Density-matrix bounds for selenophene (C₄H₄Se) as its C1–H1 and C2–H2 bonds stretch, (10e, 9o)

The model geometry is planar C2v, with these bond lengths in Å: C1–C2 1.42; C1–C4, C2–C3 1.36; C3–Se, C4–Se 1.85; C1–H1, C2–H2 1.08; C3–H3, C4–H4 1.08. Angles: C4–C1–C2 115°, H1–C1–C2 123°, H4–C4–C1 127°. From there C1–H1 and C2–H2 are set to r = 0.9, 1.08, 1.3, 1.6, 1.8, 2.2 and 2.7 Å, the pieces moving rigidly. At each point H is the Coulomb Hamiltonian of 10 electrons in the 9 natural orbitals of a ¹A₁ CASSCF/def2-SVP solution, with 26 inner orbitals (14 a₁, 1 a₂, 3 b₁, 8 b₂) kept full. This finite model is defined by its integrals in double precision, and its lower bounds say nothing about the continuum.

Orbitals at 1.08 Å (C2v labels; main atomic weights):
1 (b₁): π(C–Se); Se 4p 86%, C3/C4 2p 14%
2 (a₁): σ(C1–H1, C2–H2); C1/C2 2p 43%, H1/H2 1s 42%
3 (b₂): σ(C1–H1, C2–H2); H1/H2 1s 46%, C1/C2 2p 38%
4 (b₁): π(C–C); C1/C2 2p 74%, C3/C4 2p 23%
5 (a₂): π(C2–C3, C1–C4); C3/C4 2p 70%, C1/C2 2p 29%
6 (b₁): π*(C–C, C–Se); C3/C4 2p 62%, C1/C2 2p 26%
7 (a₂): π*(C–C); C1/C2 2p 71%, C3/C4 2p 28%
8 (a₁): σ*(C1–H1, C2–H2); H1/H2 1s 55%, C1/C2 2p 24%
9 (b₂): σ*(C1–H1, C2–H2); H1/H2 1s 52%, C1/C2 2p 26%

E(r) is H's lowest singlet eigenvalue, in millihartree (mEh) from −2553.198 hartree. The correlation energy will mean its depth below the restricted Hartree–Fock solution of H that is reached from Φ, the closed-shell determinant of these orbitals with most weight in that state. How do the lower bounds hold up along this path, and do MP2 or coupled cluster fall below them?

Energy bounds are rounded outwards (lower ones down, upper ones up), and MP2, CCSD and CCSD(T) energies towards E. The bounds' gaps, and the percentages that follow, come from the printed numbers.

⟨H⟩ is linear in the one- and two-electron density matrices (the moments), so its minimum under conditions that every state obeys is a lower bound, here certified in interval arithmetic. The minimizing moments are called the optimum. With annihilators a, occupations n = a†a and their total N, ⟨B†B⟩ ≥ 0 for any linear combination B of monomials aa (D), a†a† (Q) or a†a (G). For aaa (T1) or a†aa (T2), the three-electron terms cancel in ⟨B†B + BB†⟩ ≥ 0. The moments are spin-invariant, and obey the sum rules ⟨X(N − 10)⟩ = ⟨XS_z⟩ = 0 for X = 1 or a†a.

Full CI gives the trial state Ψ (¹A₁), which is numerically exact, so the gaps below are the lower bounds' own slack.
r | natural occupations | weight of Φ | correlation energy | E ≤
0.9 Å | 2.00 1.99 1.99 1.94 1.90 0.10 0.06 0.01 0.01 | 0.91 | 80.1 | −12.797
1.08 Å | 2.00 1.98 1.98 1.94 1.90 0.10 0.06 0.02 0.02 | 0.91 | 89.4 | −89.461
1.3 Å | 2.00 1.97 1.96 1.94 1.90 0.10 0.06 0.04 0.03 | 0.89 | 104 | −57.289
1.6 Å | 2.00 1.94 1.92 1.92 1.90 0.10 0.08 0.08 0.06 | 0.85 | 131 | 40.303
1.8 Å | 2.00 1.94 1.90 1.88 1.86 0.14 0.12 0.10 0.07 | 0.80 | 153 | 102.318
2.2 Å | 2.00 1.93 1.89 1.72 1.67 0.33 0.28 0.11 0.07 | 0.66 | 214 | 190.356
2.7 Å | 2.00 1.93 1.89 1.50 1.33 0.67 0.50 0.12 0.07 | 0.44 | 308 | 238.529

Lower bounds, with each gap as a share of the correlation energy:
r | DQ | DQG | DQG+T1 | DQG+T1+T2
0.9 Å | −219 (257%) | −20.58 (9.7%) | −14.510 (2.1%) | −12.928 (0.16%)
1.08 Å | −680 (661%) | −98.28 (9.9%) | −91.53 (2.3%) | −89.647 (0.21%)
1.3 Å | −976 (883%) | −67.42 (9.7%) | −60.10 (2.7%) | −57.592 (0.29%)
1.6 Å | −1111 (879%) | 28.18 (9.3%) | 35.91 (3.4%) | 39.778 (0.40%)
1.8 Å | −1119 (798%) | 88.37 (9.1%) | 96.68 (3.7%) | 101.630 (0.45%)
2.2 Å | −1073 (590%) | 172.53 (8.3%) | 182.74 (3.6%) | 189.435 (0.43%)
2.7 Å | −1009 (405%) | 216.7 (7.1%) | 229.98 (2.8%) | 237.163 (0.44%)
mean seconds | 0.2 | 0.4 | 1.1 | 7.3

Next is the DQG optimum, uncertified. An eigenvalue is the least value of a condition's mean square over B with coefficients of norm 1 (– if above −10⁻⁵). At 2.7 Å another singlet is so close that the optimum may resemble a mixture of states.
r | DQG gap | largest difference from Ψ's occupations | T1 eigenvalue | T2 eigenvalue | gap closed by T1
0.9 Å | 7.783 | 0.0077 | −0.0060 | −0.011 | 78%
1.08 Å | 8.819 | 0.0092 | −0.0068 | −0.013 | 77%
1.3 Å | 10.131 | 0.011 | −0.0082 | −0.014 | 72%
1.6 Å | 12.123 | 0.013 | −0.015 | −0.017 | 64%
1.8 Å | 13.948 | 0.024 | −0.022 | −0.024 | 60%
2.2 Å | 17.826 | 0.056 | −0.025 | −0.034 | 57%
2.7 Å | 21.829 | 0.064 | −0.048 | −0.070 | 61%

At 1.08 Å, Ψ has the leading weights |222220000⟩ 0.906, |222111100⟩ 0.028, |222202000⟩ 0.026 (digits are occupations of that point's natural orbitals, in order). The DQG optimum violates T2, for example on orbitals 4 [π(C–C)], 5 [π(C2–C3, C1–C4)], 6 [π*(C–C, C–Se)] and 7 [π*(C–C)]. Take B₁ = a†₄↓a₇↑a₅↑ and B₂ = a†₄↓a₆↑a₄↑ (braces are anticommutators).
rounded mean of | Ψ | DQG
{B₁†, B₁} = (1−n₄↓)n₅↑n₇↑ + n₄↓(1−n₅↑)(1−n₇↑) = n₄↓ − n₄↓n₅↑ − n₄↓n₇↑ + n₅↑n₇↑ | 0.0352 | 0.0371
{B₂†, B₂} = n₄↑(1−n₄↓)n₆↑ + (1−n₄↑)n₄↓(1−n₆↑) | 0.0078 | 0.0006
{B₁†, B₂} = [(1−n₄↓) + n₄↓]a†₅↑a†₇↑a₆↑a₄↑ = a†₅↑a†₇↑a₆↑a₄↑ | 0.0144 | 0.0128
In the last column the cross term's size exceeds the Cauchy–Schwarz limit √(0.0371×0.0006) = 0.0047. For B = B₁ − 2B₂, ⟨B†B + BB†⟩ = 0.0371 + 4×0.0006 − 4×0.0128 = −0.0117, against 0.0088 in Ψ. Alone, this 2×2 block gives E ≥ −98.08, closing 2.3% of the gap.

That optimum also violates T1, for example on orbitals 4 [π(C–C)], 5 [π(C2–C3, C1–C4)] and 7 [π*(C–C)]. Take B₁ = a₇↓a₅↑a₄↑ and B₂ = a₇↑a₅↑a₄↓.
rounded mean of | Ψ | DQG
{B₁†, B₁} = n₄↑n₅↑n₇↓ + (1−n₄↑)(1−n₅↑)(1−n₇↓) = 1 − n₄↑ − n₅↑ − n₇↓ + n₄↑n₅↑ + n₄↑n₇↓ + n₅↑n₇↓ | 0.0051 | 0.0029
{B₂†, B₂} = n₄↓n₅↑n₇↑ + (1−n₄↓)(1−n₅↑)(1−n₇↑) | 0.0083 | 0.0017
{B₁†, B₂} = [n₅↑ + (1−n₅↑)]a†₄↑a†₇↓a₇↑a₄↓ = a†₄↑a†₇↓a₇↑a₄↓ | 0.0040 | 0.0052
In the last column the cross term's size exceeds the Cauchy–Schwarz limit √(0.0029×0.0017) = 0.0022. For B = B₁ − B₂, ⟨B†B + BB†⟩ = 0.0029 + 0.0017 − 2×0.0052 = −0.0058, against 0.0054 in Ψ. Alone, this 2×2 block gives E ≥ −98.18, closing 1.1% of the gap.

At 2.7 Å, where the DQG gap is largest in mEh, Ψ has the leading weights |222220000⟩ 0.441, |222111100⟩ 0.184, |222202000⟩ 0.122. The DQG optimum violates T2, for example on orbitals 4, 5 [σ(C1–H1, C2–H2)] and 6 [σ*(C1–H1, C2–H2)]. Take B₁ = a†₅↓a₆↑a₄↑ and B₂ = a†₄↓a₆↑a₅↑.
rounded mean of | Ψ | DQG
{B₁†, B₁} = n₄↑(1−n₅↓)n₆↑ + (1−n₄↑)n₅↓(1−n₆↑) = n₅↓ − n₄↑n₅↓ + n₄↑n₆↑ − n₅↓n₆↑ | 0.191 | 0.219
{B₂†, B₂} = (1−n₄↓)n₅↑n₆↑ + n₄↓(1−n₅↑)(1−n₆↑) | 0.045 | 0.004
{B₁†, B₂} = −[n₆↑ + (1−n₆↑)]a†₄↑a†₄↓a₅↓a₅↑ = −a†₄↑a†₄↓a₅↓a₅↑ | −0.080 | −0.088
In the last column the cross term's size exceeds the Cauchy–Schwarz limit √(0.219×0.004) = 0.030. For B = B₁ + 2B₂, ⟨B†B + BB†⟩ = 0.219 + 4×0.004 − 4×0.088 = −0.117, against 0.051 in Ψ. Alone, this 2×2 block gives E ≥ 217.0, closing 1.4% of the gap.

That optimum also violates T1, for example on orbitals 4, 5 [σ(C1–H1, C2–H2)] and 7 [σ*(C1–H1, C2–H2)]. Take B₁ = a₇↑a₅↓a₅↑ and B₂ = a₇↑a₄↓a₄↑.
rounded mean of | Ψ | DQG
{B₁†, B₁} = n₅↑n₅↓n₇↑ + (1−n₅↑)(1−n₅↓)(1−n₇↑) = 1 − n₅↑ − n₅↓ − n₇↑ + n₅↑n₅↓ + n₅↑n₇↑ + n₅↓n₇↑ | 0.188 | 0.205
{B₂†, B₂} = n₄↑n₄↓n₇↑ + (1−n₄↑)(1−n₄↓)(1−n₇↑) | 0.041 | 0.008
{B₁†, B₂} = [n₇↑ + (1−n₇↑)]a†₅↑a†₅↓a₄↓a₄↑ = a†₅↑a†₅↓a₄↓a₄↑ | 0.080 | 0.088
In the last column the cross term's size exceeds the Cauchy–Schwarz limit √(0.205×0.008) = 0.040. For B = B₁ − 2B₂, ⟨B†B + BB†⟩ = 0.205 + 4×0.008 − 4×0.088 = −0.115, against 0.032 in Ψ. Alone, this 2×2 block gives E ≥ 216.9, closing 0.9% of the gap.

MP2, CCSD (iterated from the CISD amplitudes) and CCSD(T) are floating-point values for the same H, on the restricted Hartree–Fock solution that Φ relaxes to. A value below a lower bound is marked with the first rung that shows it. Unmarked values lie above E.
r | HOMO–LUMO gap (hartree) | MP2 | CCSD | CCSD(T)
0.9 Å | 0.50 | 15.6 | −12.40 | −12.698
1.08 Å | 0.50 | −57.4 | −89.02 | −89.345
1.3 Å | 0.50 | −19.1 | −56.75 | −57.138
1.6 Å | 0.50 | 90.9 | 41.03 | 40.52
1.8 Å | 0.49 | 164.5 | 103.20 | 102.58
2.2 Å | 0.38 | 283.8 | 191.62 | 190.416
2.7 Å | 0.25 | 377.5 | 223.2 < DQG+T1 | 220.1 < DQG+T1
CCSD is below this H's exact energy at 2.7 Å, by at least 237.163 − 223.2 = 13.963 mEh (4.5% of the correlation energy). CCSD(T) is below this H's exact energy at 2.7 Å, by at least 237.163 − 220.1 = 17.063 mEh (5.5% of the correlation energy).

One point's lower bound and another's upper bound enclose E(2.7 Å) − E(1.08 Å), which the trial energies put at 327.99.
conditions | at least | at most | width over that
DQG | 216.7 − (−89.461) = 306.161 | 238.529 − (−98.28) = 336.809 | 9.3%
DQG+T1 | 229.98 − (−89.461) = 319.441 | 238.529 − (−91.53) = 330.059 | 3.2%
DQG+T1+T2 | 237.163 − (−89.461) = 326.624 | 238.529 − (−89.647) = 328.176 | 0.47%
DQG proves that 1.08 Å is the lowest of these points in this orbital space, whereas DQ cannot rule out 0.9 Å, 1.3 Å, 1.6 Å, 1.8 Å, 2.2 Å or 2.7 Å.